Rydberg blockade on an 8-site patch of the square lattice, at detuning Δ = 2

8 atoms sit on a square grid of spacing 1 (dots are empty):
  .  .  1  .
  .  2  3  4
  5  6  7  .
  .  8  .  .
A radius of 1.2 blockades 8 pairs: 1–3, 2–3, 2–6, 3–4, 3–7, 5–6, 6–7, 6–8. No such pair may be doubly excited. In units of half the Rabi frequency, H = −Σ σˣᵢ − Δk on the allowed configurations, where k counts excited atoms and Δ = 2. Bound the lowest energy E₀.

Bounds, including those on Hψ/ψ, ⟨k⟩ and the cliques' levels, are rounded outwards (lower ones down, upper ones up). Widths come from the printed bounds.

Keeping the blockade only inside the cliques {1,3}, {2}, {4}, {5,6}, {7}, {8} enlarges the space, which can only lower the energy. Each clique is then a superatom whose drive grows as √size, with lowest level −(2 + √(4 + 4×2))/2 > −2.733 and −(2 + √(4 + 4×1))/2 > −2.415, so E₀ ≥ −2×2.733 − 4×2.415 = −15.126.

Off-diagonal elements are ≤ 0, so E₀ ≥ min Hψ/ψ for any ψ > 0 (Barta). The N(k) configurations with k excitations leave at most F(k) atoms free to be excited. Take ψ = 1.9ᵏ. Then Hψ/ψ (last column) is lowest for an excited set that leaves the most free:
k | N | such a set | its free atoms | F | −k/1.9 − 2k − 1.9F ≥
0 | 1 | {} | {1…8} | 8 | −15.2
1 | 8 | {1} | {2,4…8} | 6 | −13.93
2 | 20 | {1,4} | {2,5,6,7,8} | 5 | −14.56
3 | 22 | {1,2,4} | {5,7,8} | 3 | −13.28
4 | 15 | {1,2,4,5} | {7,8} | 2 | −13.91
5 | 6 | {1,2,4,5,7} | {8} | 1 | −14.54
6 | 1 | {1,2,4,5,7,8} | {} | 0 | −15.16
So this ψ gives E₀ ≥ −15.20. From above, ψ = 2.5ᵏ weights the rows by N×6.25ᵏ ≈ 1, 50, 781, 5371, 22,888, 57,220, 59,605. The unrounded weights give ⟨k⟩ ≥ 5.160, so E₀ ≤ −(2 + 2/2.5)⟨k⟩ ≤ −14.44.

Now let ψ be any function of k. Barta gives E₀ ≥ −14.5 if every ratio r(k) = ψ(k+1)/ψ(k) has F(k)r(k) ≤ 14.5 − 2k − k/r(k−1). Rounding each down:
  r(0) = 14.5/8 → 1.812
  r(1) = (14.5 − 2 − 1/1.812)/6 → 1.991
  r(2) = (14.5 − 4 − 2/1.991)/5 → 1.899
  r(3) = (14.5 − 6 − 3/1.899)/3 → 2.306
  r(4) = (14.5 − 8 − 4/2.306)/2 → 2.382
  r(5) = (14.5 − 10 − 5/2.382)/1 → 2.4
and finally 14.5 − 12 − 6/2.4 ≈ 0 ≥ 0. This is a tridiagonal eigenproblem with squared off-diagonals (k+1)F(k) = 8, 12, 15, 12, 10, 6. Rayleigh's upper bound replaces F(k) by its mean (k+1)N(k+1)/N(k), giving 8, 2²×20/8 ≈ 10.0, 3²×22/20 ≈ 9.90, 4²×15/22 ≈ 10.9, 5²×6/15 ≈ 10.0, 6²×1/6 ≈ 6.00.

Or each excited atom brings its own factor:
atoms | neighbours | factor | true occupation ≈
1, 4, 5, 8 | 1: {3} | 2.36 | 0.85
2, 7 | 2: {3,6} | 2.36 | 0.85
3, 6 | 3: {1,2,4,7} | 0.19 | <0.0001
Of the 73 configurations, none is worse than the first of these three:
  {1,2,4,5,7,8} excited, none free: −12 − 6/2.36 ≥ −14.543
  none excited, all free: −6×2.36 − 2×0.19 ≥ −14.540
  {3,6} excited, none free: −4 − 2/0.19 ≥ −14.527
So E₀ ≥ −14.543, against −15.20 with one factor.

Barta's and Rayleigh's bounds, each optimized separately, with parameters counted after symmetry and widths relative to the 2.4854 that driving provably gains below −12:
  ψ(k), from the two tridiagonal eigenvalues (6 parameters): [−14.4993, −14.4528], 1.9%
  a factor per excited atom (3 parameters): [−14.5420, −14.4854], 2.3%
  × a function of k (8 parameters): [−14.48634, −14.48540], 0.038%
  × a factor per free atom (10 parameters): [−14.48555, −14.48540], 0.0060%
  × pair factors at distance 2 in the blockade graph (13 parameters): [−14.48555, −14.48540], 0.0060%
  eigenvector (all 73 configurations): [−14.48541, −14.48540]

Eigenvectors also give E₀ ≥ −13.2229 at Δ = 1.75 and −15.7813 at 2.25. By concavity in Δ, the ground state's ⟨k⟩ lies between 4(14.4854 − 13.2229) = 5.05 and 4(15.7813 − 14.4854) = 5.1836. So a measurement finds the one maximum independent set with probability ≥ ⟨k⟩ − 5 ≥ 0.05 (numerically 0.39).